The scattering length of the potential r⁴e^(−r) in the s wave, bounded by its Born series

In the continuum in three dimensions, H = −∇² + g v(r) (ħ = 1, mass ½), with v(r) = r⁴e^(−r). At zero energy and ℓ = 0 the radial function R approaches 1 − a/r. How tightly do N Born terms confine a at g = −0.0082 and g = 0.25, and what changes with v multiplied by e^(−r)?

Bounds are rounded outwards (lower ones down, upper ones up), as is the limit on the eigenvalues x, but coefficients in formulas go to the nearest. Percentages, except shares of μ, come from the printed numbers.

Expand r R = Σ(−g)ⁿfₙ from the free solution f₀ = r. Later orders are bounded and solve −fₙ₊₁″ = v fₙ with fₙ₊₁(0) = 0. Then a = m₀g − m₁g² + m₂g³ − …, with mₙ = fₙ₊₁(∞).

v f₀ = r⁵e^(−r)
f₁ = 720 − (720 + 600r + 240r² + 60r³ + 10r⁴ + r⁵)e^(−r)
m₀ = 720
v f₁ = 720r⁴e^(−r) − (720r⁴ + 600r⁵ + 240r⁶ + 60r⁷ + 10r⁸ + r⁹)e^(−2r)
f₂ = 535275/8 − (86400 + 69120r + 25920r² + 5760r³ + 720r⁴)e^(−r) + (155925/8 + 269145r/8 + 28305r² + 61245r³/4 + 23505r⁴/4 + 6555r⁵/4 + 333r⁶ + 97r⁷/2 + 19r⁸/4 + r⁹/4)e^(−2r)
m₁ = 535275/8 = 66909.375
m₂ ≈ 6443635, m₃ ≈ 6.225171×10⁸, m₄ ≈ 6.016127×10¹⁰, m₅ ≈ 5.814318×10¹², m₆ ≈ 5.619302×10¹⁴

These are moments of a positive measure μ on the eigenvalues x of the Birman–Schwinger kernel K = √v (−∇²)⁻¹ √v, and a = ∫ g dμ/(1 + gx). Here Tr K = 120 and Tr K² = 37935/4 = 9483.75, which exceeds each x², so 0 < x < 1/0.0102. For g > −0.0102, Jensen's inequality for dμ shows that 720g/(1 + 11895g/128) is below a for repulsion and above it for attraction. For x dμ it gives a ≤ 720g − (535275g²/8)/(1 + 96.3039g). For (1 − 0.0102x)dμ, whose mean is (m₁ − 0.0102m₂)/(m₀ − 0.0102m₁) ≈ 31.5609, it gives a ≥ 55.3392g/(1 + 31.5609g) + 664.661g/(1 + 5000g/51). With m₀m₂ − m₁² ≈ 1.6255×10⁸, m₀m₃ − m₁m₂ ≈ 1.7073×10¹⁰ and m₁m₃ − m₂² ≈ 1.3180×10¹¹, the two-point Gauss rule sharpens the first formula to (720g + 8711.55g²)/(1 + 105.029g + 810.826g²). Decimals are shown rounded, while these formulas, the Born sums and the bounds use unrounded ones. The tables use such rules for N moments, fixing nodes at the ends of the range as needed (Radau, Lobatto), and gaps are relative to a as found by direct integration.

At g = −0.0082 the sector has no bound state, since 0.0082 < 0.0102:
N | Born sum | lower | upper | gap
1 | −5.904 | −30.2 | −5.9 | 88%
2 | −10.40 | −28.9 | −24.8 | 15%
3 | −13.96 | −28.41 | −27.29 | 4.1%
4 | −16.77 | −27.92 | −27.5154 | 1.5%
5 | −19.00 | −27.534 | −27.519052 | 0.054%
6 | −20.77 | −27.51950 | −27.51914189 | 0.0013%
Direct integration (uncertified) gives −27.51914268, so the four-term sum misses by 39% and the Gauss rule by 0.014%.

At g = 0.25 the series diverges, its radius being below m₀/m₁ ≈ 0.01076:
N | Born sum | lower | upper | gap
1 | 180.0 | 7.05 | 180 | 1800%
2 | −4002 | 7.42 | 16.07 | 90%
3 | 96680 | 8.06 | 13.24 | 54%
4 | −2335000 | 9.29 | 12.66 | 35%
5 | 5.642×10⁷ | 9.31 | 9.80 | 5.1%
6 | −1.363×10⁹ | 9.600 | 9.79 | 2.0%
7 | 3.293×10¹⁰ | 9.601 | 9.6268 | 0.27%
Direct integration (uncertified) gives 9.6211, so the upper bound has 90% of the slack at N = 4.

With v multiplied by e^(−r):
v f₀ = r⁵e^(−2r)
f₁ = 45/8 − (45/8 + 75r/8 + 15r²/2 + 15r³/4 + 5r⁴/4 + r⁵/4)e^(−2r)
m₀ = 45/8 = 5.625
v f₁ = 45r⁴e^(−2r)/8 − (45r⁴/8 + 75r⁵/8 + 15r⁶/2 + 15r⁷/4 + 5r⁸/4 + r⁹/4)e^(−4r)
f₂ = 535275/65536 − (675/64 + 135r/8 + 405r²/32 + 45r³/8 + 45r⁴/32)e^(−2r) + (155925/65536 + 269145r/32768 + 28305r²/2048 + 61245r³/4096 + 23505r⁴/2048 + 6555r⁵/1024 + 333r⁶/128 + 97r⁷/128 + 19r⁸/128 + r⁹/64)e^(−4r)
m₁ = 535275/65536 ≈ 8.167648
m₂ ≈ 12.29026, m₃ ≈ 18.55245
Now Tr K = 15/8 = 1.875, so 0 < x < 1/0.53. For g > −0.53, 4.00355g/(1 + 1.27595g) + 1.62145g/(1 + 100g/53) ≤ a ≤ 45g/8 − (535275g²/65536)/(1 + 1.50475g). At g = −0.0082 that is −0.0466810572 ≤ a ≤ −0.04668105378, around the integrated −0.04668105406, a gap of 7.3×10⁻⁶% instead of 4.1%. The Gauss rule (45g/8 + 1.06342g²)/(1 + 1.64108g + 0.197955g²) gives a ≤ −0.04668105405. Numerically, the largest x is 1/0.6622 instead of 1/0.01035, and its share of μ 96% again.